CH₄⁹⁺ as a trigonal bipyramid: a lower bound from the local energy, built term by term

An electron moves around these fixed nuclei, with positions (x, y, z) in bohr:
  1: charge 6 at (0.008, 0, 0)
  2: charge 1 at (−0.511, 0.3, 0)
  3: charge 1 at (−0.511, −0.3, 0)
  4: charge 1 at (−0.338, 0, 0.492)
  5: charge 1 at (−0.338, 0, −0.492)
E is the ground-state energy. In atomic units, without the constant repulsion between the nuclei, H = −∇²/2 + V, where V is the sum over the nuclei of −(charge)/(distance from the nucleus). Write Δ for ∇².
A variational calculation with many Gaussians gives E ≈ −24.745 (computed). The task is to prove a lower bound without a basis set.

Terms that are alike share a coefficient, and are written as sums:
  Σ is over all the nuclei
  Σ_A is over nucleus 1
  Σ_B is over nuclei 2 and 3
  Σ_C is over nuclei 4 and 5
  Σ_K is over the pairs (1, 2) and (1, 3), 0.60 apart
  Σ_L is over the pairs (1, 4) and (1, 5), 0.60 apart
  Σ_M is over the pair (2, 3), 0.60 apart
  Σ_N is over the pairs (2, 4), (2, 5), (3, 4) and (3, 5), 0.60 apart
  Σ_T is over the triple (1, 2, 3)
  Σ_U is over the triples (1, 2, 4), (1, 2, 5), (1, 3, 4) and (1, 3, 5)
Inside a sum, a, b and d are the electron's distances from the first, second and third nucleus. So |∇a| = 1 and Δa = 2/a, and c = ∇a·∇b is the cosine of the angle between the directions to the two nuclei. Also r² = x² + y² + z².

The local energy of φ = exp(−S) is
  W = Hφ/φ = V + ΔS/2 − |∇S|²/2.
For any state ψ, integration by parts gives ⟨ψ|H − W|ψ⟩ = ∫|∇ψ − ψ∇φ/φ|²/2 ≥ 0, so E ≥ inf W (Barta's inequality). Here S must be finite inside the region. It may have cusps, but no kink across a surface, which would add a delta function to W. W is concave in the coefficients of S, so optimizing them is a convex problem with one constraint for each configuration, and only a few constraints are active. Adding a multiple of f to S changes W at the rate Δf/2 − ∇S·∇f. It can raise the best bound by at most its coefficient times the sum of these rates, weighted by the active constraints' Lagrange multipliers. Limits are for ε → 0⁺. Where W diverges, the constraint is that its leading coefficient is not negative, and the rates are those of that coefficient. The rates use the printed coefficients. Multipliers and optimized values are only computed. The multipliers add up to 1, apart from those where W diverges, and negligible ones are left out. “Proved” means that W ≥ the bound was verified for all configurations by interval arithmetic on boxes, with 1/r as a coordinate far away, and with each pole bounded through its coefficient. Proved bounds are rounded down, and the gaps and their percentages come from the bounds and E as printed.

Start with S = α Σ_A(a) + β Σ_B(a) + γ Σ_C(a), a product of orbitals on all the nuclei. W's poles at the nuclei must not be negative, so α ≥ 6, β ≥ 1 and γ ≥ 1. But far away all the ∇a are parallel, so |∇S|² tends to at least 100, and the best bound is only −50. S needs each cusp only near its own nucleus.

Each new term comes from a scan of simple ones, with additive constants sized from the variational calculation. Every candidate in turn is added, with all the coefficients roughly optimized, and one is picked by how close its bound comes to the computed E, with a penalty for a long formula. The other candidates shown are sampled afterwards, favouring those that gain, but leaving out any that beat it or nearly tie. Pairs of the candidates shown are tried too, though some may be skipped. A pair is kept only if it looks clearly better than those tried that include the term picked and have no tiny coefficient. The search also tries dropping a term that it added earlier. These tries are reported only when they are adopted.

Round 1. About 320 candidates are tried for a term δf, including these:
  f = Σ_T(ln(a² + b² + d²)).
  f = ln(Σ(exp(−6a))), for which, with m for the sum, ∇m = Σ((−6 exp(−6a))∇a), Δm = Σ((36 − 12/a) exp(−6a)) and Δf = Δm/m − |∇m|²/m².
  f = ln(Σ_A(exp(−8a)) + Σ_B(exp(−8a)) + 0.5 Σ_C(exp(−8a))).
  f = ln(Σ_A(exp(−6a)) + Σ_B(exp(−6a)) + 0.5 Σ_C(exp(−6a))).
  f = Σ_M(ln(a + b)), Δf = Σ_M(2/(a(a + b)) + 2/(b(a + b)) − 2(1 + c)/(a + b)²).
  f = (x³ − 3xy²)/(0.05 + r²)², Δf = −36x³/(0.05 + r²)³ + 108xy²/(0.05 + r²)³ + 24r²x³/(0.05 + r²)⁴ − 72r²xy²/(0.05 + r²)⁴.
  f = ln(10 Σ_A(exp(−3a)) + Σ_B(exp(−3a)) + Σ_C(exp(−3a))).
With all the coefficients optimized again:
  f | best δ | bound
  Σ_T(ln(a² + b² + d²)) | no gain (meaning under about 1% of what is left to gain)
  ln(Σ(exp(−6a))) | −0.23 | −25.62
  ln(Σ_A(exp(−8a)) + Σ_B(exp(−8a)) + 0.5 Σ_C(exp(−8a))) | −0.19 | −26.02
  ln(Σ_A(exp(−6a)) + Σ_B(exp(−6a)) + 0.5 Σ_C(exp(−6a))) | −0.24 | −25.49
  Σ_M(ln(a + b)) | 0.40 | −40.71
  (x³ − 3xy²)/(0.05 + r²)² | no gain
  ln(10 Σ_A(exp(−3a)) + Σ_B(exp(−3a)) + Σ_C(exp(−3a))) | −1.1 | −25.05
Keep ln(10 Σ_A(exp(−3a)) + Σ_B(exp(−3a)) + Σ_C(exp(−3a))), so that S = α Σ_A(a) + β Σ_B(a) + γ Σ_C(a) + δ ln(10 Σ_A(exp(−3a)) + Σ_B(exp(−3a)) + Σ_C(exp(−3a))).
With δ = −1.06, γ = 0.01, β = 0.06 and α = 3.1, E ≥ −25.07 is proved, which leaves a gap of 0.33 to the computed E.
At the optimum, the active constraints are:
  (1) (0.13, 0, 0), 0.12 from nucleus 1: multiplier 0.44
  (2) (−0.25, 0, 0.11), 0.28 from nucleus 1: multiplier 0.36
  (3) (−0.05, 0.14, 0.15), 0.21 from nucleus 1: multiplier 0.2

Round 2. About 320 candidates are tried for a term ηf, including these:
  f = Σ_L(a/(a + b)), Δf = Σ_L(2/(a(a + b)) − 2(2 + c)/(a + b)² − 2a/(b(a + b)²) + 4a(1 + c)/(a + b)³).
  f = y²/(0.2 + r²)², Δf = 2/(0.2 + r²)² − 28y²/(0.2 + r²)³ + 24r²y²/(0.2 + r²)⁴.
  f = Σ_K(ln(a + b)), Δf = Σ_K(2/(a(a + b)) + 2/(b(a + b)) − 2(1 + c)/(a + b)²).
  f = Σ_N(1/(a² + b²)), Δf = Σ_N(−12/(a² + b²)² + 8a²/(a² + b²)³ + 8b²/(a² + b²)³ + 16abc/(a² + b²)³).
  f = Σ_L(ln(a² + b²)), Δf = Σ_L(12/(a² + b²) − 4a²/(a² + b²)² − 4b²/(a² + b²)² − 8abc/(a² + b²)²).
  f = ln(Σ(exp(−6a))).
  f = ln(Σ_A(exp(−6a)) + Σ_B(exp(−6a)) + 0.7 Σ_C(exp(−6a))).
With all the coefficients optimized again:
  f | rates at (1), (2), (3) | weighted sum | best η | bound
  Σ_L(a/(a + b)) | 1.3, −7.3, −5.2 | −3.1 | −0.049 | −24.94
  y²/(0.2 + r²)² | 21, 13, −11 | 12 | 0.0011 | −25.05
  Σ_K(ln(a + b)) | −12, 6.8, −3.5 | −3.5 | −0.064 | −24.89
  Σ_N(1/(a² + b²)) | 63, −140, 1.0 | −22 | −0.00061 | −25.05
  Σ_L(ln(a² + b²)) | −16.7, 17.4, 8.77 | 0.67 | no gain
  ln(Σ(exp(−6a))) | −6.4, 4.4, 9.8 | 0.73 | 0.047 | −25.04
  ln(Σ_A(exp(−6a)) + Σ_B(exp(−6a)) + 0.7 Σ_C(exp(−6a))) | −7.1, 5.3, 10 | 0.78 | 0.047 | −25.04
Keep Σ_K(ln(a + b)), so that S = α Σ_A(a) + β Σ_B(a) + γ Σ_C(a) + δ ln(10 Σ_A(exp(−3a)) + Σ_B(exp(−3a)) + Σ_C(exp(−3a))) + η Σ_K(ln(a + b)).
With η = −0.065, δ = −1.03, γ = −0.015, β = 0.1726 and α = 3.32, E ≥ −24.894 is proved, which leaves a gap of 0.15.
At the optimum, the active constraints are:
  (1) (0.17, 0, 0), 0.16 from nucleus 1: multiplier 0.37
  (2) (−0.17, 0, 0), 0.18 from nucleus 1: multiplier 0.37
  (3) (0.09, 0, 0.23), 0.24 from nucleus 1: multiplier 0.24
  (4) (−0.37, 0, 0.53), 0.050 from nucleus 4: multiplier 0.02
  (5) (0.008 + ε, 0, 0), on nucleus 1: εW → α − 2.81δ + 3.34η − 6 (to three digits), multiplier 0.61

Round 3. About 320 candidates are tried for a term ζf, including these:
  f = Σ_K(ln(0.2 + (a − b)²)), Δf = Σ_K(4(a − b)/(a(0.2 + (a − b)²)) − 4(a − b)/(b(0.2 + (a − b)²)) + 4(1 − c)/(0.2 + (a − b)²) + 8(a − b)²(c − 1)/(0.2 + (a − b)²)²).
  f = Σ_K(1/(a² + b²)), Δf = Σ_K(−12/(a² + b²)² + 8a²/(a² + b²)³ + 8b²/(a² + b²)³ + 16abc/(a² + b²)³).
  f = Σ_K((a − b)²/(a + b)²), Δf = Σ_K(4(a − b)/(a(a + b)²) − 4(a − b)/(b(a + b)²) + 4(1 − c)/(a + b)² − 4(a − b)²/(a(a + b)³) − 4(a − b)²/(b(a + b)³) + 12(1 + c)(a − b)²/(a + b)⁴).
  f = Σ_L(1/(a + b)), Δf = Σ_L(−2/(a(a + b)²) − 2/(b(a + b)²) + 4(1 + c)/(a + b)³).
  f = x²/(0.05 + r²)², Δf = 2/(0.05 + r²)² − 28x²/(0.05 + r²)³ + 24r²x²/(0.05 + r²)⁴.
  f = ln(Σ(1/(0.5 + a)⁴)), for which, with m for the sum, ∇m = Σ((−4/(0.5 + a)⁵)∇a), Δm = Σ(20/(0.5 + a)⁶ − 8/(a(0.5 + a)⁵)) and Δf = Δm/m − |∇m|²/m².
With all the coefficients optimized again:
  f | rates at (1), (2), (3), (4), (5) | weighted sum | best ζ | bound
  Σ_K(ln(0.2 + (a − b)²)) | −19, 36, −1.9, 7.4, −4.3 | 3.4 | 0.0074 | −24.866
  Σ_K(1/(a² + b²)) | 61, −210, 50, 39, 0 | −42 | −0.0011 | −24.848
  Σ_K((a − b)²/(a + b)²) | 8.4, 28, 11, 0.93, −13 | 8.2 | 0.0016 | −24.881
  Σ_L(1/(a + b)) | 19, −7.9, 11, −3.1, −5.5 | 3.3 | 0.0066 | −24.868
  x²/(0.05 + r²)² | −500, −480, 38, 10, 0 | −350 | −0.00022 | −24.854
  ln(Σ(1/(0.5 + a)⁴)) | 9.4, 3.8, 14, −76, −6.8 | 2.6 | 0.0059 | −24.880
Keep Σ_K(1/(a² + b²)), so that S = α Σ_A(a) + β Σ_B(a) + γ Σ_C(a) + δ ln(10 Σ_A(exp(−3a)) + Σ_B(exp(−3a)) + Σ_C(exp(−3a))) + η Σ_K(ln(a + b)) + ζ Σ_K(1/(a² + b²)).
With ζ = −0.0011, η = −0.066, δ = −1.02, γ = 0.008, β = 0.147 and α = 3.35, E ≥ −24.852 is proved, which leaves a gap of 0.11.
At the optimum, the active constraints are:
  (1) (0.02, 0.17, 0.18), 0.25 from nucleus 1: multiplier 0.51
  (2) (−0.24, 0, 0.07), 0.26 from nucleus 1: multiplier 0.24
  (3) (0.11, 0, 0.21), 0.23 from nucleus 1: multiplier 0.14
  (4) (0.18, 0, 0), 0.17 from nucleus 1: multiplier 0.09
  (5) (−0.64, 0.34, 0), 0.14 from nucleus 2: multiplier 0.02
  (6) (0.008 + ε, 0, 0), on nucleus 1: εW → α − 2.81δ + 3.34η − 6 (to three digits), multiplier 1.8

Round 4. About 320 candidates are tried for a term κf, including these:
  f = ln(0.7 Σ_A(exp(−5a)) + Σ_B(exp(−5a)) + Σ_C(exp(−5a))).
  f = ln(2 Σ_A(exp(−5a)) + Σ_B(exp(−5a)) + Σ_C(exp(−5a))).
  f = x²y²/(0.2 + r²)³, Δf = 2x²/(0.2 + r²)³ + 2y²/(0.2 + r²)³ − 66x²y²/(0.2 + r²)⁴ + 48r²x²y²/(0.2 + r²)⁵.
  f = ln(Σ_A(exp(−8a)) + 1.5 Σ_B(exp(−8a)) + Σ_C(exp(−8a))).
  f = Σ_U(abd/(a + b + d)³).
With all the coefficients optimized again:
  f | rates at (1), (2), (3), (4), (5), (6) | weighted sum | best κ | bound
  ln(0.7 Σ_A(exp(−5a)) + Σ_B(exp(−5a)) + Σ_C(exp(−5a))) | 10.4, −1.85, 11.6, 8.23, −0.720, −3.89 | 0.21 | no gain
  ln(2 Σ_A(exp(−5a)) + Σ_B(exp(−5a)) + Σ_C(exp(−5a))) | 11, 4.5, 11, 5.1, 0.54, −4.5 | 0.60 | 0.076 | −24.816
  x²y²/(0.2 + r²)³ | 1.5, 3.2, 0.72, 2.6, −0.98, 0 | 1.8 | 0.0043 | −24.843
  ln(Σ_A(exp(−8a)) + 1.5 Σ_B(exp(−8a)) + Σ_C(exp(−8a))) | 22, 14, 19, 6.6, −8.3, −7.7 | 3.8 | 0.011 | −24.823
  Σ_U(abd/(a + b + d)³) | −0.98, −1.8, −0.86, −0.66, −0.15, 0.83 | 0.38 | 0.041 | −24.838
Keep ln(2 Σ_A(exp(−5a)) + Σ_B(exp(−5a)) + Σ_C(exp(−5a))), so that S = α Σ_A(a) + β Σ_B(a) + γ Σ_C(a) + δ ln(10 Σ_A(exp(−3a)) + Σ_B(exp(−3a)) + Σ_C(exp(−3a))) + η Σ_K(ln(a + b)) + ζ Σ_K(1/(a² + b²)) + κ ln(2 Σ_A(exp(−5a)) + Σ_B(exp(−5a)) + Σ_C(exp(−5a))).
With κ = 0.076, ζ = −0.0013, η = −0.07, δ = −1.396, γ = 0, β = 0.1378 and α = 2.651, E ≥ −24.819 is proved, which leaves a gap of 0.074.
At the optimum, the active constraints are:
  (1) (0.08, 0.18, 0.11), 0.22 from nucleus 1: multiplier 0.48
  (2) (−0.26, 0, 0.11), 0.29 from nucleus 1: multiplier 0.26
  (3) (0.18, 0, 0.08), 0.19 from nucleus 1: multiplier 0.12
  (4) (−0.07, 0, 0.38), 0.29 from nucleus 4: multiplier 0.09
  (5) (−0.09, 0, 0), 0.098 from nucleus 1: multiplier 0.05
  (6) (0.008 + ε, 0, 0), on nucleus 1: εW → α − 2.81δ + 3.34η − 4.55κ − 6 (to three digits), multiplier 1.4

Round 5. About 300 candidates are tried for a term νf, including these:
  f = Σ_K(1/(a + b)), Δf = Σ_K(−2/(a(a + b)²) − 2/(b(a + b)²) + 4(1 + c)/(a + b)³).
  f = Σ_M((a − b)²/(a + b)²), Δf = Σ_M(4(a − b)/(a(a + b)²) − 4(a − b)/(b(a + b)²) + 4(1 − c)/(a + b)² − 4(a − b)²/(a(a + b)³) − 4(a − b)²/(b(a + b)³) + 12(1 + c)(a − b)²/(a + b)⁴).
  f = ln(Σ(1/(0.1 + a)²)), for which, with m for the sum, ∇m = Σ((−2/(0.1 + a)³)∇a), Δm = Σ(6/(0.1 + a)⁴ − 4/(a(0.1 + a)³)) and Δf = Δm/m − |∇m|²/m².
  f = ln(0.7 Σ_A(exp(−5a)) + Σ_B(exp(−5a)) + Σ_C(exp(−5a))).
The rates are left out, because not all their weighted sums are reliable.
With all the coefficients optimized again:
  f | best ν | bound
  Σ_K(1/(a + b)) | −0.029 | −24.792
  Σ_M((a − b)²/(a + b)²) | 0.0053 | −24.812
  ln(Σ(1/(0.1 + a)²)) | −0.00028 | −24.813
  ln(0.7 Σ_A(exp(−5a)) + Σ_B(exp(−5a)) + Σ_C(exp(−5a))) | −0.0072 | −24.814
Keep Σ_K(1/(a + b)), so that S = α Σ_A(a) + β Σ_B(a) + γ Σ_C(a) + δ ln(10 Σ_A(exp(−3a)) + Σ_B(exp(−3a)) + Σ_C(exp(−3a))) + η Σ_K(ln(a + b)) + ζ Σ_K(1/(a² + b²)) + κ ln(2 Σ_A(exp(−5a)) + Σ_B(exp(−5a)) + Σ_C(exp(−5a))) + ν Σ_K(1/(a + b)).
With ν = −0.03, κ = 0.07, ζ = −0.0014, η = −0.15, δ = −1.37, γ = −0.003, β = 0.196 and α = 2.7972, E ≥ −24.794 is proved, which leaves a gap of 0.049.
At the optimum, the active constraints are:
  (1) (0.02, 0.17, 0), 0.17 from nucleus 1: multiplier 0.36
  (2) (−0.24, 0, 0.13), 0.28 from nucleus 1: multiplier 0.3
  (3) (0.21, 0, 0.21), 0.29 from nucleus 1: multiplier 0.18
  (4) (0.03, 0, 0.46), 0.37 from nucleus 4: multiplier 0.13
  (5) (0.023, 0, 0), 0.015 from nucleus 1: multiplier 0.03

Round 6. About 300 candidates are tried for a term τf, including these:
  f = (x³ − 3xy²)/(0.2 + r²)², Δf = −36x³/(0.2 + r²)³ + 108xy²/(0.2 + r²)³ + 24r²x³/(0.2 + r²)⁴ − 72r²xy²/(0.2 + r²)⁴.
  f = ln(Σ_A(exp(−8a)) + Σ_B(exp(−8a)) + 0.5 Σ_C(exp(−8a))).
  f = ln(Σ_A(exp(−3a)) + Σ_B(exp(−3a)) + 2 Σ_C(exp(−3a))).
  f = ln(Σ(1/(0.1 + a²))), for which, with m for the sum, ∇m = Σ((−2a/(0.1 + a²)²)∇a), Δm = Σ(8a²/(0.1 + a²)³ − 6/(0.1 + a²)²) and Δf = Δm/m − |∇m|²/m².
The rates are left out, because not all their weighted sums are reliable.
With all the coefficients optimized again:
  f | best τ | bound
  (x³ − 3xy²)/(0.2 + r²)² | 0.00037 | −24.791
  ln(Σ_A(exp(−8a)) + Σ_B(exp(−8a)) + 0.5 Σ_C(exp(−8a))) | 0.0073 | −24.782
  ln(Σ_A(exp(−3a)) + Σ_B(exp(−3a)) + 2 Σ_C(exp(−3a))) | −0.014 | −24.789
  ln(Σ(1/(0.1 + a²))) | 0.0063 | −24.787
Keep ln(Σ_A(exp(−8a)) + Σ_B(exp(−8a)) + 0.5 Σ_C(exp(−8a))), so that S = α Σ_A(a) + β Σ_B(a) + γ Σ_C(a) + δ ln(10 Σ_A(exp(−3a)) + Σ_B(exp(−3a)) + Σ_C(exp(−3a))) + η Σ_K(ln(a + b)) + ζ Σ_K(1/(a² + b²)) + κ ln(2 Σ_A(exp(−5a)) + Σ_B(exp(−5a)) + Σ_C(exp(−5a))) + ν Σ_K(1/(a + b)) + τ ln(Σ_A(exp(−8a)) + Σ_B(exp(−8a)) + 0.5 Σ_C(exp(−8a))).
With τ = 0.007, ν = −0.03, κ = 0.04, ζ = −0.0015, η = −0.152, δ = −1.263, γ = −0.009, β = 0.203 and α = 3.0227, E ≥ −24.784 is proved, which leaves a gap of 0.039.

In all, S = 3.0227 Σ_A(a) + 0.203 Σ_B(a) − 0.009 Σ_C(a) − 1.263 ln(10 Σ_A(exp(−3a)) + Σ_B(exp(−3a)) + Σ_C(exp(−3a))) − 0.152 Σ_K(ln(a + b)) − 0.0015 Σ_K(1/(a² + b²)) + 0.04 ln(2 Σ_A(exp(−5a)) + Σ_B(exp(−5a)) + Σ_C(exp(−5a))) − 0.03 Σ_K(1/(a + b)) + 0.007 ln(Σ_A(exp(−8a)) + Σ_B(exp(−8a)) + 0.5 Σ_C(exp(−8a)))
gives E ≥ −24.784. The gap is 0.16% of the binding energy, −E.